Extending a lower bound as orbitals are added: 8 electrons in 7 orbitals of aminocarbene with its C–H3 bond stretched to 1.85 Å

Aminocarbene (CH₃N, SMILES [CH]N), with its C–H3 bond stretched from 1.11 to 1.85 Å. Bond lengths in Å: C–N 1.30; N–H5 1.01. We keep 8 electrons in 7 localized RHF/cc-pVDZ orbitals, and freeze the other 8. Filled in the mean field: 1 = σ(N–H5), 2 = sp(C), 3 = π(C–N), 4 = σ(C–H3). Empty: 5 = σ*(C–H3), 6 = π*(C–N), 7 = σ*(N–H5).

Let a_p and b_p remove an up and a down electron from orbital p, and E_pq = a_p†a_q + b_p†b_q. Then H = Σ h_pq E_pq + ½ Σ (pq|rs) (E_pq E_rs − δ_qr E_ps) is defined by these rounded integrals, with h_pq = h_qp and (pq|rs) = (qp|rs) = (rs|pq). Any others are set to zero. That can drop small repulsion integrals, apart from their mean field, which we add to h. With that and the rounding, this H is only a model of the active space. Energies are in millihartree.
h11 = −3623, h22 = −3031, h33 = −3286, h44 = −2509, h55 = −2543, h66 = −2942, h77 = −2482, h12 = 1, h14 = 63, h15 = −31, h17 = −391, h24 = −105, h25 = −10, h36 = 60, h45 = −475, h47 = 56, h57 = −36
(11|11) = 772, (11|22) = 269, (11|33) = 514, (11|44) = 218, (11|55) = 258, (11|66) = 366, (11|77) = 672, (22|22) = 648, (22|33) = 337, (22|44) = 350, (22|55) = 448, (22|66) = 519, (22|77) = 250, (33|33) = 571, (33|44) = 271, (33|55) = 321, (33|66) = 449, (33|77) = 463, (44|44) = 476, (44|55) = 465, (44|66) = 346, (44|77) = 210, (55|55) = 518, (55|66) = 432, (55|77) = 243, (66|66) = 556, (66|77) = 334, (77|77) = 655
(13|13) = 38, (15|15) = 11, (16|16) = 14, (17|17) = 162, (23|23) = 13, (24|24) = 26, (25|25) = 53, (26|26) = 80, (36|36) = 105, (37|37) = 18, (45|45) = 151, (46|46) = 12, (56|56) = 21, (57|57) = 8, (67|67) = 8
(11|12) = −12, (11|14) = 26, (11|15) = 57, (11|17) = 59, (11|24) = −12, (11|25) = −20, (11|36) = −120, (11|45) = 60, (11|47) = −33, (11|57) = 36, (22|14) = −20, (22|15) = −20, (22|17) = 30, (22|25) = −14, (22|36) = 97, (22|45) = 134, (22|57) = 9, (33|15) = 21, (33|17) = 118, (33|25) = −9, (33|36) = −92, (33|45) = 78, (33|47) = −14, (33|57) = 29, (44|14) = −15, (44|15) = −20, (44|17) = 29, (44|24) = 32, (44|25) = 41, (44|36) = 44, (44|45) = −33, (44|47) = 26, (44|57) = −17, (55|14) = −19, (55|15) = −24, (55|17) = 39, (55|24) = 24, (55|25) = 32, (55|36) = 63, (55|45) = 31, (55|47) = 20, (55|57) = −8, (66|14) = −18, (66|15) = −9, (66|17) = 71, (66|24) = 10, (66|36) = 50, (66|45) = 126, (66|57) = 16, (77|12) = −9, (77|14) = 24, (77|15) = 46, (77|17) = 8, (77|24) = −10, (77|25) = −17, (77|36) = −104, (77|45) = 50, (77|47) = −35, (77|57) = 29
(13|16) = −22, (13|37) = 21, (13|67) = −14, (14|17) = −11, (14|36) = −10, (14|45) = −11, (15|17) = 11, (15|36) = −23, (16|37) = −13, (16|67) = 9, (17|36) = −45, (17|45) = 10, (17|47) = 12, (17|57) = 20, (23|26) = 30, (24|25) = 35, (26|46) = 11, (26|56) = 13, (35|56) = 8, (36|45) = 28, (36|57) = −12, (37|67) = −11, (45|47) = −16, (45|57) = 19, (46|56) = 15

We have numbered the empty orbitals roughly in order of falling occupation, from a preliminary diagonalization of the whole active space. We begin with orbitals 1 to 5, dropping every term of H that has another, and then bring back the others one at a time. H, E₀, the operators and the sums over orbitals always refer to the orbitals kept so far.

E₀ is the lowest energy of this finite-basis H for 8 electrons with total spin 0. ⟨H⟩ is linear in the moments γ_pq = ⟨E_pq⟩ and Γ(pq|rs) = ⟨E_pq E_rs⟩ − δ_qr γ_ps, the spin-free one- and two-electron reduced density matrices (RDMs). As H is real, we can take the state to be real, with γ_pq = γ_qp and Γ(pq|rs) = Γ(rs|pq) = Γ(qp|sr). Minimizing ⟨H⟩ over all values of the moments that meet a chosen set of necessary conditions is a semidefinite program, and gives a lower bound (the variational 2-RDM method, or bootstrap).

Our operators are the excitations E_pq, the triplet excitations M_pq = √6 b_p†a_q, the singlet pairs S_pq = b_q a_p + b_p a_q, the triplet pairs T_pq = √6 a_q a_p, the hole pairs S† and T†, and c_p = √2 a_p and c†. The square roots only clear fractions. Averaging a state over all directions of its spin leaves γ and Γ unchanged, so we always do so, for trial states too. Then γ and Γ determine the averages of our operators' products. Normal ordering gives
⟨E_pq†E_rs⟩ = δ_pr γ_qs + Γ(qp|rs)
⟨M_pq†M_rs⟩ = 3δ_pr γ_qs − Γ(qp|rs) − 2Γ(qs|rp)
⟨S_pq†S_rs⟩ = Γ(pr|qs) + Γ(ps|qr)
⟨T_pq†T_rs⟩ = Γ(pr|qs) − Γ(ps|qr)
For holes, add 2δ_pq w_rs + 2δ_rs w_pq − δ_ps w_rq − δ_rq w_ps to each Γ(pq|rs), where w = δ − γ.

The N-representability conditions that we impose are:
- Sum rules, two for the number of electrons and one for the total spin: Σ γ_pp = 8, Σ_r Γ(pq|rr) = 7γ_pq and Σ_r Γ(pr|rq) = −2γ_pq.
- Box bounds: 0 ≤ γ_pp ≤ 2, 0 ≤ Γ(pp|qq) ≤ 4, and any other γ is within ±1 and Γ within ±2.
- ⟨A†A⟩ ≥ 0 for each single operator A above.
- The square O†O has ⟨O†O⟩ ≥ 0 for every real combination O of the operators in a chosen basis, so that their moment matrix ⟨A†B⟩ is positive semidefinite. It has a block for each type of operator, and the constant 1 counts as type E. Complete blocks give the P (S, T), Q (S†, T†) and G (E, M) conditions. With only two holes, as at the start, Q alone would already be exact.

This H is small enough to diagonalize, so we do that first. To make a trial state, we take the main kets of the exact lowest state, and optimize and round their amplitudes. This trial state, which we don't normalize, gives an upper bound. In its kets, pq creates the singlet pair a_p†b_q† + a_q†b_p†, and pp creates a_p†b_p†.
ψ = 100|11 22 33 44⟩ − 23|11 22 33 55⟩ − 5|11 33 44 55⟩ + 3|11 22 33 45⟩ − 3|11 24 33 55⟩
Its energy is U ≈ −14786.315, and its correlation energy, counted from its first ket, is 37. The orbitals hold 2.00, 1.99, 2.00, 1.90 and 0.11 electrons. By the gap we mean U minus the lower bound, and by a gain or loss a rise or fall of the lower bound. We also solve with complete blocks beforehand, and use that bound and E₀ to judge our progress and decide when to stop.

We start with the operators that act only within orbitals {1}, {2, 3} or {4, 5}:
Complete blocks: c, c†
Block E: 1, E11, E22, E23, E32, E33, E44, E45, E54, E55
Block M: M11, M22, M23, M32, M33, M44, M45, M54, M55
Block S: S11, S22, S23, S33, S44, S45, S55
Block S†: S11†, S22†, S23†, S33†, S44†, S45†, S55†
Block T: T23, T45
Block T†: T23†, T45†
The bound is then −16461.

At each step we look for single operators or small groups that would rule out the current minimizer, and shortlist them, mainly by cheap estimates that use ψ. We try each candidate by solving again, and keep the one that raises the bound most per operator. Those that we show or work through are picked afterwards: the winner, and a sample that favours large gains and violations. Choices are made before rounding, and ties or very near ties are broken arbitrarily. Gains, losses and computed bounds follow from the rounded gaps, so a very small gain or loss shows as zero. Moments, matrix entries, weights and other diagnostics are each rounded from unrounded values, so they can disagree in the last digits, or show as zero when small. Numbers are computed in floating point unless they are called proved. Proved bounds are rounded outwards, and the windows between them come from the printed numbers, as do percentages. By the minimizer we mean the optimal moments, taken near their analytic centre if they aren't unique.

In tables, O combines the new operators, and perhaps some already in the basis, so that its square has a negative average at the minimizer.

Steps 1 to 9, showing only what we keep:
step | gap | add | O | ⟨O†O⟩ | in ψ | gain
1 | 1675 | E15 | E15 − 0.7 E22 + 0.7 E33 | −5.5 | 0.01 | 545
2 | 1130 | E25 | E25 − 0.7 E22 + 0.7 E44 | −5.8 | 0.11 | 451
3 | 679 | E14 | E14 − 0.7 E22 + 0.7 E33 | −5.6 | 0.01 | 348
4 | 331 | E24 | E24 − 0.7 E11 + 0.7 E44 | −5.4 | 0.07 | 276
5 | 54.7 | S12† | S11† − S12† | −8.0 | 0 | 47.8
6 | 6.86 | E42 | E24 − 0.5 E42 − 0.3 E22 + 0.3 E44 | −0.027 | 0.014 | 3.55
7 | 3.31 | M14 | M14 − 0.9 M45 + 0.3 M54 | −0.19 | 0.053 | 1.35
8 | 1.958 | M24 | M24 + M44 | −0.28 | 0.007 | 0.991
9 | 0.967 | S25† | S22† − 0.9 S25† − 0.2 S44† | −0.024 | 0.0001 | 0.307

With 9 operators added, the gap is 0.660. We stop here, and accept this gap against the 0.223 that complete blocks would leave. We try removing each operator in turn, and drop 26 that add little. We keep these, with a gap of 0.671:
Block E: 1, E11, E14, E15, E22, E24, E25, E42, E44, E45, E54, E55
Block M: M11, M14, M22, M24, M44, M45, M54, M55
Block S†: S11†, S12†, S22†, S25†, S33†, S44†, S45†, S55†
Block c†: c1†, c2†

The sum-of-squares certificate for the conditions that we chose, rounded to rational numbers and verified in exact arithmetic, proves E₀ ≥ −14786.986.

With the trial state, we have proved −14786.986 ≤ E₀ ≤ −14786.315, a window of 0.671, or 1.8% of ψ's correlation energy. Our earlier diagonalization gave E₀ ≈ −14786.538, so the lower bound is off by 0.448 and the upper by 0.223.

Now bring back orbital 6, π*(C–N). That can lower E₀, so the last lower bound need not hold.

As before, we first diagonalize H, solve with complete blocks, and make a trial state:
ψ = 100|11 22 33 44⟩ − 23|11 22 33 55⟩ − 10|11 22 44 66⟩ − 10|11 33 44 66⟩ − 5|11 33 44 55⟩ − 3|11 24 33 55⟩ + 2|11 22 33 45⟩ + 2|11 22 36 44⟩ − 2|11 22 36 45⟩ + 2|11 22 55 66⟩ + 2|11 33 55 66⟩ + |11 25 33 44⟩ + |15 22 36 44⟩
Its energy is U ≈ −14807.889, and its correlation energy, counted from its first ket, is 59. The orbitals hold 2.00, 1.97, 1.98, 1.90, 0.11 and 0.04 electrons.

With the basis that we have, the bound is −18905.

The dual solution is a certificate: it writes ⟨H⟩ as the bound plus nonnegative terms, such as weighted squares. A term's slack is its value in ψ, so the slacks add up to the gap and show where the bound, or ψ, falls short. In a tight certificate, an operator's square can therefore have a large weight only if the operator nearly annihilates ψ. A certificate's split into squares isn't unique, so squares that we quote in different places can come from different splits.

No operator in the basis acts on the new orbital yet. So for as long as box bounds account for over 30% of the gap, we try whole classes of operators that do, and keep the class that gains most per operator if it closes at least a fifth of the gap. The gap is 4097.
Terms with most slack, taking at most one from each block: 227(2 − Γ(11|36)) has 440; 207(2 + Γ(22|36)) has 426.
The off-diagonal moments that lower the minimizer's energy most, relative to ψ, are Γ(45|66) = −2 (0.00 in ψ; coefficient 252 in ⟨H⟩, counting every term with this moment), Γ(11|36) = 2 (0.06 in ψ; coefficient −240 in ⟨H⟩) and Γ(22|36) = −2 (0.06 in ψ; coefficient 194 in ⟨H⟩).
add | gain
E16, E26, E36, E46, E56 | 1846
E16, E26, E36, E46, E56, E61, E62, E63, E64, E65, E66 | 3570
E61, E62, E63, E64, E65 | 1594
M16, M26, M36, M46, M56 | 870
M16, M26, M36, M46, M56, M61, M62, M63, M64, M65, M66 | 2189
M61, M62, M63, M64, M65 | 512
S16, S26, S36, S46, S56, S66 | 485
S16†, S26†, S36†, S46†, S56†, S66† | 1651
T16, T26, T36, T46, T56 | 0
T16†, T26†, T36†, T46†, T56† | 0
We keep E16, E26, E36, E46 and E56.

The gap is 2251.
Slack in each block or other part of the certificate, leaving out any that rounds to zero: box bounds 2219, single operators 3, E 22, S† 7.
Off the diagonal, the energy is lowered most by Γ(45|66) = −2 (0.00 in ψ; coefficient 252 in ⟨H⟩), Γ(33|36) = 2 (0.04 in ψ; coefficient −184 in ⟨H⟩), Γ(36|66) = −2 (0.00 in ψ; coefficient 100 in ⟨H⟩) and Γ(36|36) = −2 (−0.19 in ψ; coefficient 105 in ⟨H⟩).
add | gain
E61, E62, E63, E64, E65 | 696
E61, E62, E63, E64, E65, E66 | 1724
M16, M26, M36, M46, M56 | 646
M16, M26, M36, M46, M56, M61, M62, M63, M64, M65, M66 | 1727
M61, M62, M63, M64, M65 | 362
S16, S26, S36, S46, S56, S66 | 615
S16†, S26†, S36†, S46†, S56†, S66† | 1687
T16, T26, T36, T46, T56 | 305
T16†, T26†, T36†, T46†, T56† | 196
We keep E61, E62, E63, E64, E65 and E66.

The gap is 527.
Off the diagonal, the energy is lowered most by Γ(23|26) = −2 (0.00 in ψ; coefficient 60 in ⟨H⟩), Γ(23|62) = −2 (−0.03 in ψ; coefficient 60 in ⟨H⟩) and Γ(13|61) = 2 (−0.03 in ψ; coefficient −44 in ⟨H⟩).
add | gain
M16, M26, M36, M46, M56 | 238
M16, M26, M36, M46, M56, M61, M62, M63, M64, M65, M66 | 253
M61, M62, M63, M64, M65 | 211
S16, S26, S36, S46, S56, S66 | 0
S16†, S26†, S36†, S46†, S56†, S66† | 269
T16, T26, T36, T46, T56 | 0
T16†, T26†, T36†, T46†, T56† | 7
We keep M16, M26, M36, M46 and M56.

The gap is 289.4.
Off the diagonal, the energy is lowered most by Γ(23|26) = −2 (0.00 in ψ; coefficient 60 in ⟨H⟩), Γ(13|16) = 2 (0.00 in ψ; coefficient −44 in ⟨H⟩) and Γ(26|26) = −0.63 (−0.19 in ψ; coefficient 80 in ⟨H⟩).
add | gain
M61, M62, M63, M64, M65 | 15.1
M61, M62, M63, M64, M65, M66 | 15.4
S16, S26, S36, S46, S56, S66 | 0.1
S16†, S26†, S36†, S46†, S56†, S66† | 270.5
T16, T26, T36, T46, T56 | 0.0
T16†, T26†, T36†, T46†, T56† | 8.0
We keep S16†, S26†, S36†, S46†, S56† and S66†.

If a square averages to −v at the minimizer, forcing it up to zero should raise the bound by about kv²/2, where k is its stiffness. A new operator often gains more than that, since it allows other squares too. One extra solve gives the stiffness of every square: 1/k = gᵀ(∇²Φ)⁻¹g, where g is the gradient of that average with respect to the independent moments, and Φ = −μ Σ log det is the interior-point solver's barrier, summed over the blocks and scalar inequalities, at the central path's point with μ = gap/200.

Step 1. The gap is 18.87. We try 30 candidates, and show 7.
Slack by part: single operators 0.5, E 12.9, M 1.3, S† 4.1, c† 0.1.
Terms with most slack: the square of E15 − 0.56 E45 − 0.52 E36 − 0.5 E22 + … with weight 129 has 4.4; the square of S22† + 0.55 S11† + 0.37 S36† + 0.3 S33† + … with weight 56 has 3.2.
Off the diagonal, the energy is lowered most by Γ(11|36) = 0.11 (0.06 in ψ; coefficient −240 in ⟨H⟩), γ24 = 0.06 (0.02 in ψ; coefficient −210 in ⟨H⟩) and Γ(22|45) = 0.030 (0.055 in ψ; coefficient 268 in ⟨H⟩).
add | lowest eigenvector of the enlarged matrix | eigenvalue −v | eigenvector's square in ψ | k | kv²/2 | gain
E35 | 0.7 E35 + 0.6 E56 + 0.3 E65 − 0.05 E26 + … | −0.14 | 0.027 | 7.7 | 0.08 | 1.17
E51 | 0.8 E36 − 0.4 E25 − 0.2 E11 − 0.09 E51 + … | −0.016 | 0.018 | 4600 | 0.59 | 1.80
M12, M33 | 0.6 M12 − 0.6 M33 + 0.4 M22 + 0.2 M55 + … | −0.18 | 0.007 | 0.044 | <0.01 | 2.30
M35 | 0.7 M35 − 0.7 M56 − 0.05 M16 + 0.05 M46 + … | −0.38 | 0.057 | 1.3 | 0.09 | 0.92
S24† | 0.8 S24† + 0.4 S33† + 0.3 S22† + 0.2 S44† + … | −0.084 | 0.040 | 0.028 | <0.01 | 2.25
T16†, T26†, T46† | 0.8 T26† + 0.4 T46† + 0.4 T16† | −0.092 | 0.030 | 210 | 0.89 | 2.14
T26†, T46† | 0.9 T26† + 0.4 T46† | −0.078 | 0.039 | 440 | 1.3 | 1.92
We keep S24†, which puts a singlet pair into sp(C) and σ(C–H3). Since S24† puts an electron into the nearly full sp(C), it nearly annihilates ψ, and its square averages to only 0.0041 there. The new certificate has S24† in the square of S24† + 0.23 S44† + 0.23 S25† + 0.23 S22† + …, with weight 60, and its cross terms with S24† supply −111 of the coefficient −210 of γ24 in ⟨H⟩.

Step 2. The gap is 16.62. We try 30 candidates, and show 8.
(a) The minimizer has Γ(33|66) = 0.094 (0.04 in ψ), γ33 = 1.97, γ66 = 0.072, Γ(36|36) = −0.243 and Γ(36|63) = −0.022. For O = M36 − 0.1 M63,
⟨O†O⟩ = [3γ66 − 2Γ(33|66) − Γ(36|63)] + 0.01[3γ33 − 2Γ(33|66) − Γ(36|63)] + 0.6Γ(36|36) = 0.050 + 0.057 − 0.146 = −0.039, against 0.0003 in ψ.
Adding M63 would give the enlarged matrix the lowest eigenvalue −0.061, whose eigenvector's square has stiffness 6.7, which suggests a gain of 0.01. It gains 2.38.
(b) The minimizer has γ12 = 0.020 (0.000 in ψ; coefficient 2 in ⟨H⟩) and Γ(11|44) = 3.74 (3.79 in ψ). For A = T14† and B = T24†,
⟨A†A⟩ = 6 − 3γ11 − 3γ44 + Γ(11|44) − Γ(14|41) = 0
⟨A†B⟩ = −3γ12 + Γ(12|44) − Γ(14|42) = −0.074, ⟨B†B⟩ = 6 − 3γ22 − 3γ44 + Γ(22|44) − Γ(24|42) = 0.04
So O = A + 0.8B has ⟨O†O⟩ = −0.093, against 0.0014 in ψ.
Adding T14† and T24† would give eigenvalue −0.057 and stiffness 170, so we expect 0.28. They gain 0.33.
Gains from other candidates: E35 → 1.36; E41 → 0.62; E51 → 1.81; M35 → 1.18; M66 → 1.45; T14†, T24† and T45† → 0.37.
We keep M63, which moves an electron from π(C–N) to π*(C–N) and flips its spin. To see why M36 and M63 go together, note that M36|11 22 44 66⟩ = −M63|11 22 33 44⟩. These kets have amplitudes −10 and 100 in ψ, so they cancel in M36 − 0.1 M63. Its square averages to 0.00034 in ψ, against 0.058 for M36 alone. The new certificate has M63 in the square of M36 − 0.32 M22 + 0.26 M11 − 0.11 M63 + …, with weight 50, and its cross terms with M63 supply 33 of the coefficient 105 of Γ(36|36) in ⟨H⟩.

Steps 3 to 10, showing only what we keep:
step | gap | add | O | ⟨O†O⟩ | in ψ | gain
3 | 14.24 | M42 | M22 + 0.3 M42 | −0.046 | 0.010 | 2.19
4 | 12.05 | E51 | E36 − 0.4 E45 − 0.3 E25 − 0.1 E51 + 0.1 E63 | −0.0080 | 0.017 | 1.60
5 | 10.45 | M35 | M35 − M56 | −0.62 | 0.12 | 0.84
6 | 9.61 | E52 | E25 − E45 − 0.3 E54 + 0.3 E66 + 0.1 E52 | −0.014 | 0.017 | 0.86
7 | 8.75 | E41 | E36 − 0.5 E41 + 0.1 E63 | −0.030 | 0.032 | 0.60
8 | 8.15 | M25 | M22 + 0.3 M25 + 0.2 M42 | −0.0082 | 0.0023 | 0.38
9 | 7.77 | M33 | M33 − 0.7 M24 − 0.4 M42 | −0.039 | 0.055 | 0.29
10 | 7.48 | S14† | S14† + 0.5 S24† | −0.0063 | 0.0010 | 0.17

Step 11. The gap is 7.31. We try 51 candidates, and show 4.
Terms with most slack: the square of E36 − 0.78 E15 + 0.65 E22 − 0.9 + … with weight 103 has 1.7; the square of S22† + 0.51 S11† + 0.27 S24† + 0.25 S44† + … with weight 105 has 1.1.
Off the diagonal, the energy is lowered most by Γ(26|26) = −0.23 (−0.19 in ψ; coefficient 80 in ⟨H⟩), Γ(36|36) = −0.217 (−0.193 in ψ; coefficient 105 in ⟨H⟩) and Γ(15|36) = 0.09 (0.04 in ψ; coefficient −46 in ⟨H⟩).
Gains from some candidates: M23, M32 and M43 → 0.33; S34† → 0.06; T13†, T23† and T34† → 0.35; T13†, T23†, T34† and T35† → 0.50.
A larger group can help where its members can't. So when progress is slow, we may also add many of a block's operators at once, and repeatedly drop those that the certificate needs least. Of the groups along the way that are small enough for one step (never over 14) and keep over 15% of the gain that the pruning starts with, we take the one that gains most per operator. Blocks that are hardly violated or lack fewer than four operators are left out. A dash means that the operators added gain too little to be worth pruning, or that pruning left no such group.
block | lowest eigenvalue if complete | missing operators | gain from all | group left by pruning | its gain | per operator
E | −0.040 | 11 | 0.81 | E23, E32, E33, E34, E35, E43 | 0.63 | 0.11
M | −0.055 | 18 | 1.11 | M12, M15, M23, M32, M34, M43, M65, M66 | 0.76 | 0.10
S | −0.13 | 21 | 1.74 | S22, S25, S33, S36, S44, S45, S55, S66 | 1.64 | 0.21
S† | −0.018 | 5 | 0.53 | S13†, S34† | 0.23 | 0.12
T† | −0.063 | 15 | 1.23 | T13†, T23†, T26†, T34†, T35†, T46† | 0.67 | 0.11
We keep S22, S25, S33, S36, S44, S45, S55 and S66.

With 40 operators added, the gap is 5.67. We stop here, and accept this gap against the 3.27 that complete blocks would leave. We try removing each operator in turn, and drop 16 that add little. We keep these, with a gap of 5.74:
Block E: 1, E11, E14, E15, E22, E24, E25, E36, E41, E42, E44, E45, E51, E52, E54, E55, E63, E66
Block M: M11, M14, M22, M24, M25, M33, M36, M42, M44, M45, M54, M55, M63
Block S: S22, S25, S33, S36, S44, S45, S55, S66
Block S†: all but S13†, S15†, S16†, S23†, S34† and S35†

The sum-of-squares certificate for the conditions that we chose, rounded to rational numbers and verified in exact arithmetic, proves E₀ ≥ −14813.64.

With the trial state, we have proved −14813.64 ≤ E₀ ≤ −14807.88, a window of 5.76, or 10% of ψ's correlation energy. Our earlier diagonalization gave E₀ ≈ −14808.74, so the lower bound is off by 4.90 and the upper by 0.86.

Now bring back orbital 7, σ*(N–H5).

As before, we first diagonalize H, solve with complete blocks, and make a trial state:
ψ = 200|11 22 33 44⟩ − 47|11 22 33 55⟩ − 20|11 22 44 66⟩ − 20|11 33 44 66⟩ − 17|22 33 44 77⟩ − 9|11 33 44 55⟩ + 7|11 22 33 57⟩ − 7|11 24 33 55⟩ + 5|11 33 55 66⟩ + 4|11 22 33 45⟩ + 4|11 22 36 44⟩ − 4|11 22 36 45⟩ + 4|11 22 55 66⟩ + 4|22 33 55 77⟩ + 3|11 25 33 44⟩ − 3|13 22 44 67⟩ + 3|15 22 36 44⟩ + 3|17 22 36 44⟩ − 2|11 22 44 77⟩ + 2|14 22 33 77⟩ + 2|22 44 66 77⟩ + 2|33 44 66 77⟩ + |11 24 33 57⟩ − |15 22 44 66⟩ − |17 22 33 45⟩ − |17 22 36 55⟩ − |17 22 44 66⟩
Its energy is U ≈ −14827.852, and its correlation energy, counted from its first ket, is 79. The orbitals hold 1.98, 1.97, 1.97, 1.89, 0.12, 0.04 and 0.02 electrons, each rounded separately.

With the basis that we have, the bound is −19215.

The gap is 4387.
Terms with most slack: 162(2 + Γ(17|17)) has 297; 124(2 + Γ(17|33)) has 249; 96(2 − Γ(17|77)) has 191.
Off the diagonal, the energy is lowered most by Γ(17|33) = −2 (0.00 in ψ; coefficient 236 in ⟨H⟩), Γ(33|45) = −2 (0.06 in ψ; coefficient 156 in ⟨H⟩) and Γ(17|17) = −2 (−0.17 in ψ; coefficient 162 in ⟨H⟩).
add | gain
E17, E27, E37, E47, E57, E67 | 2395
E17, E27, E37, E47, E57, E67, E71, E72, E73, E74, E75, E76, E77 | 3886
E71, E72, E73, E74, E75, E76 | 2049
M17, M27, M37, M47, M57, M67 | 1864
M17, M27, M37, M47, M57, M67, M71, M72, M73, M74, M75, M76, M77 | 2984
M71, M72, M73, M74, M75, M76 | 1315
S17, S27, S37, S47, S57, S67, S77 | 1679
S17†, S27†, S37†, S47†, S57†, S67†, S77† | 2161
T17, T27, T37, T47, T57, T67 | 183
T17†, T27†, T37†, T47†, T57†, T67† | 84
We keep E17, E27, E37, E47, E57 and E67.

The gap is 1992.
Slack by part: box bounds 1842, single operators 7, E 98, M 2, S 3, S† 40.
Terms with most slack: 192(2 − Γ(17|77)) has 384; 162(2 + Γ(17|17)) has 297; 50(2 + Γ(15|77)) has 100.
Off the diagonal, the energy is lowered most by Γ(17|33) = −2 (0.00 in ψ; coefficient 236 in ⟨H⟩), Γ(33|45) = −1.97 (0.06 in ψ; coefficient 156 in ⟨H⟩), Γ(17|17) = −2 (−0.17 in ψ; coefficient 162 in ⟨H⟩) and Γ(15|77) = −2 (0.00 in ψ; coefficient 92 in ⟨H⟩).
add | gain
E71, E72, E73, E74, E75, E76 | 596
E71, E72, E73, E74, E75, E76, E77 | 1491
M17, M27, M37, M47, M57, M67 | 789
M17, M27, M37, M47, M57, M67, M71, M72, M73, M74, M75, M76, M77 | 1666
M71, M72, M73, M74, M75, M76 | 374
S17, S27, S37, S47, S57, S67, S77 | 1186
S17†, S27†, S37†, S47†, S57†, S67†, S77† | 1479
T17, T27, T37, T47, T57, T67 | 328
T17†, T27†, T37†, T47†, T57†, T67† | 149
We keep E71, E72, E73, E74, E75, E76 and E77.

The gap is 501.
Off the diagonal, the energy is lowered most by Γ(13|73) = −2 (0.00 in ψ; coefficient 42 in ⟨H⟩), Γ(13|37) = −2 (0.00 in ψ; coefficient 42 in ⟨H⟩) and Γ(13|76) = 2 (0.00 in ψ; coefficient −28 in ⟨H⟩).
add | gain
M17, M27, M37, M47, M57, M67 | 234
M17, M27, M37, M47, M57, M67, M71, M72, M73, M74, M75, M76, M77 | 251
M71, M72, M73, M74, M75, M76 | 118
S17, S27, S37, S47, S57, S67, S77 | 252
S17†, S27†, S37†, S47†, S57†, S67†, S77† | 308
T17, T27, T37, T47, T57, T67 | 34
T17†, T27†, T37†, T47†, T57†, T67† | 34
We keep S17†, S27†, S37†, S47†, S57†, S67† and S77†.

The gap is 192.6.
Off the diagonal, the energy is lowered most by Γ(13|37) = −2 (0.00 in ψ; coefficient 42 in ⟨H⟩), Γ(13|76) = 2 (0.00 in ψ; coefficient −28 in ⟨H⟩), Γ(13|67) = 2 (0.02 in ψ; coefficient −28 in ⟨H⟩) and Γ(16|37) = 2 (0.00 in ψ; coefficient −26 in ⟨H⟩).
add | gain
M17, M27, M37, M47, M57, M67 | 159.5
M17, M27, M37, M47, M57, M67, M71, M72, M73, M74, M75, M76, M77 | 172.4
M71, M72, M73, M74, M75, M76 | 86.4
S17, S27, S37, S47, S57, S67, S77 | 6.1
T17, T27, T37, T47, T57, T67 | 0.4
T17†, T27†, T37†, T47†, T57†, T67† | 0.3
We keep M17, M27, M37, M47, M57 and M67.

Step 1. The gap is 33.1. We try 31 candidates, and show 9.
Slack by part: box bounds 4.0, single operators 0.9, E 12.7, M 8.9, S 0.5, S† 6.1.
Terms with most slack: the square of M17 + 0.12 M55 − 0.11 M33 + 0.1 M63 + … with weight 71 has 6; the square of E36 + 0.94 E22 + 0.86 E55 − 2.94 + … with weight 124 has 5.
add | eigenvector | −v | in ψ | k | kv²/2 | gain
E16 | 0.7 E16 + 0.7 E37 + 0.05 E67 − 0.03 E73 + … | −2.0 | <0.01 | 13 | 26 | 6.3
E31 | 0.7 E76 − 0.7 E31 + … | −2.0 | 0.03 | 13 | 26 | 6.4
E61 | 0.6 E61 + 0.5 E73 − 0.5 E37 + 0.3 E76 + … | −0.18 | 1.2 | 29 | 0.5 | 2.1
E65 | 0.7 E67 + 0.5 E65 + 0.5 E37 + 0.1 E76 + … | −0.089 | 0.033 | 45 | 0.2 | 0.9
M41 | 0.6 M36 + 0.4 M44 − 0.4 M22 + 0.2 M41 + … | −0.018 | 0.029 | 130 | <0.1 | 0.3
M71 | 0.8 M17 − 0.6 M36 − 0.2 M71 + 0.1 M63 + … | −0.16 | 0.085 | 460 | 5.9 | 8.3
M75 | 0.7 M36 − 0.5 M75 + 0.4 M47 + 0.3 M57 + … | −0.14 | 0.070 | 22 | 0.2 | 1.2
T17, T36 | 0.7 T17 − 0.7 T36 | −4.0 | 0.03 | 3.3 | 26 | 4.0
T17†, T36† | 0.7 T17† − 0.7 T36† | −4.0 | <0.01 | 3.3 | 26 | 4.0
We keep M71, which moves an electron from σ(N–H5) to σ*(N–H5) and flips its spin. Note that M17|22 33 44 77⟩ = −M71|11 22 33 44⟩. These kets have amplitudes −17 and 200 in ψ, so they cancel in M17 − 0.085 M71. Its square averages to 0.0022 in ψ, against 0.044 for M17 alone. The new certificate has M71 in the square of M17 + 0.12 M11 + 0.11 M22 − 0.1 M71 + …, with weight 113, and its cross terms with M71 supply 69 of the coefficient 162 of Γ(17|17) in ⟨H⟩.

Step 2. The gap is 24.80. We try 30 candidates, and show 9.
(a) The minimizer has Γ(13|76) = 2 (0.00 in ψ; coefficient −28 in ⟨H⟩), γ11 = 1.97, γ66 = 0.06, Γ(13|31) = −1.94 and Γ(67|76) = −0.04. For O = E31 − E76,
⟨O†O⟩ = [γ11 + Γ(13|31)] + [γ66 + Γ(67|76)] − 2Γ(13|76) = 0.03 + 0.02 − 4.00 = −3.95, against 0.07 in ψ.
Adding E31 would give eigenvalue −2.0 and stiffness 17, so we expect 34, except that a gain can't exceed the gap. It gains 5.54.
(b) The minimizer has γ33 = 1.95 and γ77 = 0.04. For O = E13 − E67,
⟨O†O⟩ = [γ33 + Γ(13|31)] + [γ77 + Γ(67|76)] − 2Γ(13|76) = 0.01 + 0.00 − 4.00 = −3.99, against 0.04 in ψ.
Adding E13 would give eigenvalue −2.0 and stiffness 17, so we expect 34, except that a gain can't exceed the gap. It gains 5.07.
Gains from other candidates: E16 → 4.26; M13 → 3.86; M16 → 4.07; M75 → 1.11; M77 → 3.78; T17 and T36 → 3.96; T17† and T36† → 4.00.
We keep E31, which moves an electron from σ(N–H5) to π(C–N). Since E31 puts an electron into the nearly full π(C–N), it nearly annihilates ψ, and its square averages to only 0.026 there. The new certificate has E31 in the square of E67 − 0.64 E31 − 0.09 E37 + 0.03 E76 + …, with weight 47.

Step 3. The gap is 19.26. We try 30 candidates, and show 11.
Terms with most slack: the square of E36 + 0.92 E22 + 0.85 E55 − 2.34 + … with weight 125 has 4.4; the square of S22† + 0.82 S17† + 0.63 S11† + 0.43 S24† + … with weight 49 has 2.1.
(a) The minimizer has Γ(16|76) = −0.083 (0.00 in ψ; coefficient 18 in ⟨H⟩), Γ(11|77) = 0.04, Γ(17|71) = −0.02 and Γ(66|66) = 0.06. For O = S17 + 0.8 S66,
⟨O†O⟩ = [Γ(11|77) + Γ(17|71)] + 1.28Γ(66|66) + 3.2Γ(16|76) = 0.020 + 0.077 − 0.266 = −0.169, against 0.056 in ψ.
Adding S17 would give eigenvalue −0.14 and stiffness 70, so we expect 0.69. It gains 0.54.
(b) The minimizer has Γ(56|67) = −0.046 (0.00 in ψ; coefficient 0 in ⟨H⟩), Γ(66|66) = 0.063 (0.039 in ψ), γ66 = 0.063, γ77 = 0.045, Γ(55|77) = 0.03, Γ(57|66) = −0.007 and Γ(57|75) = 0.01. For O = M66 − 0.7 M57,
⟨O†O⟩ = [3γ66 − 3Γ(66|66)] + 0.49[3γ77 − 2Γ(55|77) − Γ(57|75)] + 1.4[2Γ(56|67) + Γ(57|66)] = 0.000 + 0.032 − 0.139 = −0.107, against 0.043 in ψ.
Adding M66 would give eigenvalue −0.15 and stiffness 84, so we expect 0.95. It gains 2.79.
(c) The minimizer has Γ(11|77) = 0.04 (0.01 in ψ). For A = M17, B = M71, C = M63 and D = M74,
⟨A†A⟩ = 3γ77 − 2Γ(11|77) − Γ(17|71) = 0.0595
⟨A†B⟩ = −3Γ(17|17) = 0.546, ⟨B†B⟩ = 3γ11 − 2Γ(11|77) − Γ(17|71) = 5.85
⟨A†C⟩ = −2Γ(16|37) − Γ(17|36) = −0.207, ⟨B†C⟩ = −2Γ(13|67) − Γ(17|63) = −0.04, ⟨C†C⟩ = 3γ33 − 2Γ(33|66) − Γ(36|63) = 5.77
⟨A†D⟩ = −3Γ(17|47) = 0.166, ⟨B†D⟩ = 3γ14 − 2Γ(14|77) − Γ(17|74) = −0.01, ⟨C†D⟩ = −2Γ(34|76) − Γ(36|74) = −0.02, ⟨D†D⟩ = 3γ44 − 2Γ(44|77) − Γ(47|74) = 5.50
So O = A − 0.1B + 0.04C − 0.03D has ⟨O†O⟩ = −0.0032, against 0.0083 in ψ.
Adding M74 would give eigenvalue −0.021 and stiffness 1400, so we expect 0.31. It gains 0.63.
Gains from other candidates: E13 → 0.16; E16 → 0.70; E65 → 0.21; M16 → 0.40; M35 → 0.01; M77 → 2.79; S13† → 0.73; T15† and T17† → 0.27.
We keep M66, which flips the spin in π*(C–N). The sum M33 + M66 is √6 times the spin-lowering operator of π(C–N) and π*(C–N) together, whose spins largely cancel: its square averages to 0.0049 in ψ, against 0.017 for M66 alone. The new certificate has M66 in the square of M17 − 0.62 M66 − 0.52 M33 + 0.46 M11 + …, with weight 54.

With 29 operators added, the gap is 16.47. We stop here, and accept this gap against the 10.96 that complete blocks would leave. We try removing each operator in turn, and drop E73, M14, M37, M67, S14†, S37†, S56† and S67†, which add little. The gap is then 17.22.

The sum-of-squares certificate for the conditions that we chose, rounded to rational numbers and verified in exact arithmetic, proves E₀ ≥ −14845.08. These are some of its main squares:
weight | operator | slack
341 | E17 − 0.2 E22 − 0.2 E44 + 0.88 + … | 1.2
177 | E36 + 0.5 E22 + 0.41 E55 − 1.01 + … | 2.6
129 | E45 − 0.33 E44 + 0.24 E54 + 0.23 + … | 1.1
129 | S22† + 0.32 S24† + 0.17 S45† + 0.13 S66† + … | 1.0
82 | E55 + 0.98 E44 + 0.32 E22 − 2.62 + … | 0.9
Note that E45|11 22 33 55⟩ = E54|11 22 33 44⟩. These kets have amplitudes −47 and 200 in ψ, so they cancel in E45 + 0.23 E54. Its square averages to 0.010 in ψ, against 0.11 for E45 alone.

With the trial state, we have proved −14845.08 ≤ E₀ ≤ −14827.85, a window of 17.23, or 22% of ψ's correlation energy. Our earlier diagonalization gave E₀ ≈ −14829.36, so the lower bound is off by 15.72 and the upper by 1.51.

Here is a summary, with the gaps that complete blocks would leave, alone and with the T1 and T2 conditions (⟨O†O + OO†⟩ ≥ 0 for every cubic O):
orbitals | operators kept | gap | with P, Q and G | with T1 and T2 too
5 | 30 | 0.671 | 0.223 | 0.223
6 | 54 | 5.74 | 3.27 | 0.885
7 | 75 | 17.22 | 10.96 | 1.740